A Delsarte–Yudin test of the axes through a regular simplex with 24 vertices as a ground state of 1/r² on ℝP²²

N = 24 undirected axes in ℝ²³ act as classical particles. Two at an angle θ have the distance r = sin θ. The energy E sums 1/r² over all 276 pairs, and E₀ is its minimum. The candidate is the axes through the vectors in ℝ²⁴ with 1 entry 23 and 23 entries −1, normalized, in the hyperplane of zero sum.

Bounds are rounded outwards (lower ones down, upper ones up).

Each has squared length 552. Moving j of the positive entries, in C(1, j) C(23, j) ways, lowers the dot product by 576j, so the inner product of the unit vectors is 1 − (24/23)j. For axes these inner products are squared.

With t = cos²θ, a pair has f(t) = 1/(1 − t). The zonal polynomials of ℝP²² are P₁ = (23t − 1)/22, P₂ = (225t² − 50t + 1)/176, P₃ = (8091t³ − 3915t² + 405t − 5)/4576, … Decimals are calculated from unrounded values, and then rounded.
t | partners n | f | P₁ | P₂ | P₃
1/529 | 23 | 529/528 | −1/23 | 1441/279841 | −0.00092840
So E/N = ½ Σ n f = 12167/1056. The candidate's structure factors S_k = 1 + Σ n P_k are S₁ = 0, S₂ = 13608/12167, S₃ = 0.97865, so it's a 1-design. Any configuration's S_k are sums of squares, and for h = Σ c_k P_k,
2E/N = 24c₀ − h(1) + Σ n (f − h) + Σ_(k≥1) c_k S_k.
A bound needs h ≤ f and c₁, c₂, … ≥ 0.

Equality needs h to touch f at the candidate's value of t, tangentially. That takes degree 1, which the design's strength covers. At t = 1/529, f = 529/528 and f′ = 279841/278784, so the tangent is h = 13225/12672 + (12167/12672) P₁. The slack f − h = (279841/278784)(t − 1/529)²/(1 − t) is nonnegative on [0, 1).

Hence E₀/N ≥ (24c₀ − h(1))/2 = (24 × 13225/12672 − 529/264)/2. Both slack sums vanish exactly on the candidate, so it is a ground state, and 11.521780 ≤ E₀/N ≤ 11.521781. Newton's products have no negative coefficient on P₁, P₂, …, so the proof works for every f with nonnegative derivatives: the candidate is universally optimal in Cohn and Kumar's sense.